Testing second-order perturbation theory for a hindered plane rotor

(a) A plane rotor has H = −d²/dθ² + V with V = −(1/2) cos θ + (1/2) cos 2θ, on 2π-periodic functions and in units of its rotational constant. E₀ is its lowest energy among states odd in θ. Let C be the energy through second order in P = V. First order is too high and the second-order term is negative, which suggests E₀ ≥ C. Prove or refute this.
(b) As in (a), with V = −6 cos θ + (1/2) cos 2θ.

Bounds are rounded outwards (lower ones down, upper ones up), energy variances are rounded up, and in the proof C is rounded towards E₀. Gaps and percentages come from the rounded numbers as printed.

(a) Writing ψ = f(θ) sin θ turns H into −∇² + V on f, where ∇²f = f″ + 2f′ cot θ, with weight sin²θ, and V gains the constant 1. With c = cos θ ∈ [−1, 1] and the constant 1 included, V = c² − c/2 + 1/2.

Without P = c² − c/2 − 1/2 the state is φ = 1, at energy 1. Averaging over the normalized measure, ⟨cⁿ⁺²⟩/⟨cⁿ⟩ = (n + 1)/(n + 4) and odd moments vanish, so ⟨c²⟩ = 1/4 and ⟨c⁴⟩ = 1/8. Then the first order is ⟨c² − c/2 − 1/2⟩ = 1/4 − 1/2 = −1/4. The correction gφ solves −∇²g = −c² + c/2 + 1/4, and matching powers gives g = c/6 − c²/8. The second order is
  ⟨g(P + 1/4)⟩ = ⟨−c⁴/8 + 11c³/48 − 5c²/96 − c/24⟩ = −1/64 − 5/384 = −11/384
so C = 1 − 1/4 − 11/384 = 277/384 < 0.72136.

Let E₁ be the next level in this sector. Without V, level n is n(n + 2). Since
  V − 7/16 = c² − c/2 + 1/16 = (c − 1/4)² ≥ 0
min–max gives E₁ ≥ 3 + 7/16 = 55/16 > 10/3. If E₁ ≥ ρ, then (H − E₀)(H − ρ) ≥ 0, so a state of mean energy η < ρ and variance σ² gives Temple's bounds η − σ²/(ρ − η) ≤ E₀ ≤ η.

For f = 1 + 3c/20 − c²/10, (H − 1)f = −c⁴/10 + c³/5 + 7c²/40 − c/8 − 3/10. Averaging over the normalized measure, ⟨cⁿ⁺²⟩/⟨cⁿ⟩ = (n + 1)/(n + 4) and odd moments vanish, so ⟨c²⟩ = 1/4, ⟨c⁴⟩ = 1/8, ⟨c⁶⟩ = 5/64 and ⟨c⁸⟩ = 7/128. Then
  ‖f‖² = ⟨c⁴/100 − 3c³/100 − 71c²/400 + 3c/10 + 1⟩ = 1/800 − 71/1600 + 1 = 1531/1600
  (f, (H − 1)f) = ⟨c⁶/100 − 7c⁵/200 − 7c⁴/80 + 191c³/800 + 149c²/800 − 17c/100 − 3/10⟩ = 1/1280 − 7/640 + 149/3200 − 3/10 = −1687/6400
  ‖(H − 1)f‖² = ⟨c⁸/100 − c⁷/25 + c⁶/200 + 19c⁵/200 + 13c⁴/320 − 131c³/800 − 143c²/1600 + 3c/40 + 9/100⟩ = 7/12800 + 1/2560 + 13/2560 − 143/6400 + 9/100 = 943/12800
so η = 1 + (−1687/6400)/(1531/1600) = 4437/6124 and σ² = (943/12800)/(1531/1600) − (1687/6124)² < 0.00111. Thus E₀ ≥ 4437/6124 − 0.00111/(10/3 − 4437/6124) > 0.72410. That exceeds C, so the claim is true here.

So 0.72410 ≤ E₀ ≤ 0.72453, a gap of 0.033% of the height above the bottom of the well (1.29). Numerically (uncertified) E₀ ≈ 0.724416. On the same scale the lower bound misses it by 0.024%, and the upper by 0.0088%. C ≈ 0.721354 lies below the numerical E₀ by 0.24% of that scale.

(b) With c = cos θ ∈ [−1, 1] and the constant 1 included, V = c² − 6c + 1/2.

Without P = c² − 6c − 1/2 the state is φ = 1, at energy 1. Averaging over the normalized measure, ⟨cⁿ⁺²⟩/⟨cⁿ⟩ = (n + 1)/(n + 4) and odd moments vanish, so ⟨c²⟩ = 1/4 and ⟨c⁴⟩ = 1/8. Then the first order is ⟨c² − 6c − 1/2⟩ = 1/4 − 1/2 = −1/4. The correction gφ solves −∇²g = −c² + 6c + 1/4, and matching powers gives g = 2c − c²/8. The second order is
  ⟨g(P + 1/4)⟩ = ⟨−c⁴/8 + 11c³/4 − 383c²/32 − c/2⟩ = −1/64 − 383/128 = −385/128
so C = 1 − 1/4 − 385/128 = −289/128 < −2.257.

For real W(θ), integrating ‖f′ + Wf‖² by parts gives H = A†A + U, with A = d/dθ + W and U = V + div W − W², where div W = W′ + 2W cot θ. As A†A ≥ 0, E₀ ≥ inf U, and a number lies under U if the difference can be written with no negative term. With W = a sin θ, U = (a² + 1)c² + (3a − 6)c + 1/2 − a², and inf U is largest near a = 1.16. For W = sin θ,
  div W = 3c and W² = 1 − c²
  U = 2c² − 3c − 1/2
  U + 13/8 = 2c² − 3c + 9/8 = 2(c − 3/4)² ≥ 0
so E₀ ≥ −13/8 = −1.625. That exceeds C, so the claim is true here.

Upper bound. The mean energy of any trial state is at least E₀. Take f = 1 + c, so that f′ = −sin θ. Averaging over the normalized measure, ⟨cⁿ⁺²⟩/⟨cⁿ⟩ = (n + 1)/(n + 4) and odd moments vanish, so ⟨c²⟩ = 1/4 and ⟨c⁴⟩ = 1/8. Then
  norm = ⟨c² + 2c + 1⟩ = 1/4 + 1 = 5/4
  kinetic = ⟨−c² + 1⟩ = −1/4 + 1 = 3/4
  potential = ⟨c⁴ − 4c³ − 21c²/2 − 5c + 1/2⟩ = 1/8 − 21/8 + 1/2 = −2
and E₀ ≤ (3/4 − 2)/(5/4) = −1.

A more flexible state does better. Take f = 1 + 8c/5 + 4c²/5, so that f′ = (−8c/5 − 8/5) sin θ. With ⟨c⁶⟩ = 5/64 as well,
  norm = ⟨16c⁴/25 + 64c³/25 + 104c²/25 + 16c/5 + 1⟩ = 2/25 + 26/25 + 1 = 53/25
  kinetic = ⟨−64c⁴/25 − 128c³/25 + 128c/25 + 64/25⟩ = −8/25 + 64/25 = 56/25
  potential = ⟨16c⁶/25 − 32c⁵/25 − 272c⁴/25 − 512c³/25 − 403c²/25 − 22c/5 + 1/2⟩ = 1/20 − 34/25 − 403/100 + 1/2 = −121/25
and E₀ ≤ (56/25 − 121/25)/(53/25) = −65/53 < −1.226.

So −1.625 ≤ E₀ ≤ −1.226, a gap of 9.3% of the height above the bottom of the well (4.27). Numerically (uncertified) E₀ ≈ −1.2318. On the same scale the lower bound misses it by 9.2%, and the upper bounds −1.000 and −1.226 by 5.4% and 0.14%. C ≈ −2.2578 lies below the numerical E₀ by 24% of that scale.